Sum-rule bounds on the polarizability of FNS

FNS lies in the yz plane, with z pointing from N to S and F on the +y side. It has F–N = 1.41 Å, N–S = 1.56 Å and ∠FNS = 112°. Ĥ is the Coulomb Hamiltonian of 8 electrons (24 more are frozen) in 8 orbitals: 11a′² 12a′² 3a″² 13a′² of Hartree–Fock (RHF) in aug-cc-pVDZ, and the 4 virtual combinations spanning their coupled response to an electric field along z. Its rounded integrals define a finite-basis problem, not the continuum one. Energies are in Eh, with totals counted from E(RHF) = −551.294 Eh. The Fock levels are 11a′ −0.690 (41% on S), 12a′ −0.545 (50% on N), 3a″ −0.490 (49% on S), 13a′ −0.410 (84% on S), v₁ −0.009, v₂ 0.199, v₃ 0.243 and v₄ 0.504. Percentages are uncertified weights of orbitals on atoms and, below, of vectors in excitations i → a of the RHF determinant (only the largest are listed).

ψ is the lowest of 924 ¹A′ states (in Cs). An excited state n, at ω above it, has strength s = |⟨n|Z|ψ⟩|², where Z sums the electrons' coordinates. Bound α_zz = 2Σs/ω in atomic units, from the sums m_k = Σsωᵏ, which are expectation values in ψ, and a sharp floor under ω. Bounds are rounded outwards. Widths are taken from the printed bounds; other table entries, intermediate steps and diagnostics use unrounded values.

Z takes ψ into 923 excited ¹A′ states, as 32% 3a″ → v₁, 25% 13a′ → v₂ and 16% 12a′ → v₃. The lowest (67% 13a′² → v₁²) has ω ≥ Δ = 0.247. Both ψ and Δ come from an untimed diagonalization, and are then verified. The sums are m₀ = 7.17220, m₁ = 3.48172, m₂ = 1.82800 and m₃ = 1.06108. Putting every ω at Δ gives Unsöld's α_zz ≤ 2m₀/Δ = 14.344/0.247 ≈ 58.1. The mean is a₁ = m₁/m₀ = 0.48545, so by convexity α_zz ≥ 14.344/0.48545 ≈ 29.5. With the variance b₁² = m₂/m₀ − a₁² ≈ 0.01922, the worst case is a 2×2 matrix with elements a₁, b₁ and a* that has one level at Δ. That needs a* = 0.247 + 0.01922/(0.48545 − 0.247) ≈ 0.3276, so α_zz ≤ 14.344/(0.48545 − 0.01922/0.3276) ≈ 33.7. From m₃ the true element is a₂ ≈ 0.7748, and 14.344/(0.48545 − 0.01922/0.7748) ≈ 31.1 is a lower bound again. In general the sums through m_2k fix k Lanczos steps, and α_zz = 2m₀/(a₁ − b₁²/(a₂ − b₂²/…)). As the derivatives of 1/ω alternate in sign, this is too low when cut off after a_k (Gauss), and too high when closed by the a* that puts a pole at Δ (Radau):
k | a_k | b_k | a* | α_zz ≥ | ≤ | width/middle
1 | 0.4854 | 0.1386 | 0.3276 | 29.5 | 33.7 | 13%
2 | 0.7748 | 0.4620 | 0.7242 | 31.1 | 32.3 | 3.8%
3 | 1.449 | 0.4575 | 0.5359 | 31.53 | 31.75 | 0.70%
4 | 1.487 | 0.7093 | 0.7759 | 31.593 | 31.648 | 0.17%
5 | 1.645 | 0.8529 | 1.084 | 31.610 | 31.630 | 0.063%
6 | 2.111 | 0.9633 | 1.151 | 31.6165 | 31.6237 | 0.023%

The 6 steps take 5 ms. At k = 2, Gauss puts the rounded strengths 6.176 at 0.430 and 0.997 at 0.830, and Radau 1.065 at 0.247, 5.973 at 0.511 and 0.133 at 1.226. The uncertified spectrum's main lines are 1.77 at 0.365 (59% 13a′ → v₂), 0.939 at 0.400 (79% 13a′ → v₃) and 1.27 at 0.522 (72% 12a′ → v₃). Radau's pole at Δ gives 27% of its bound, but the real level only 0.074% of α_zz. The upper side has 55% of the unrounded slack. The oscillator strengths sum to 2m₁ = 6.96, against 8 active electrons.

For comparison, coupled Hartree–Fock with all electrons and all of aug-cc-pVDZ gives α_zz = 41.1 (uncertified). At a frequency ν < 0.247, 2/ω becomes 1/(ω − ν) + 1/(ω + ν). At k = 6, the ν² coefficient of α_zz lies in [181.9, 183.4], and α_zz(ν) in:
ν | k = 1 | k = 2 | k = 6
0.074 | [30.2, 35.4] | [32.0, 33.6] | [32.651, 32.669]
0.15 | [32.6, 43.7] | [35.2, 39.5] | [36.46, 36.59]
0.22 | [37.1, 93.3] | [41.5, 70.7] | [45.0, 47.3]

Changing N–S from 1.56 Å, with new orbitals:
N–S | Δ | m₀ | a₁ | b₁ | α_zz at k = 1 | at k = 6
1.40 Å | 0.285 | 6.979 | 0.5033 | 0.138 | [27.7, 30.9] | [29.4492, 29.4517]
1.80 Å | 0.202 | 5.813 | 0.4523 | 0.190 | [25.7, 33.4] | [29.650, 29.666]
2.10 Å | 0.138 | 6.987 | 0.3340 | 0.256 | [41.8, 71.6] | [68.824, 68.857]
2.50 Å | 0.103 | 7.337 | 0.3712 | 0.133 | [39.5, 55.1] | [44.24, 44.55]

So α_zz is higher at 2.10 Å than at any other value shown.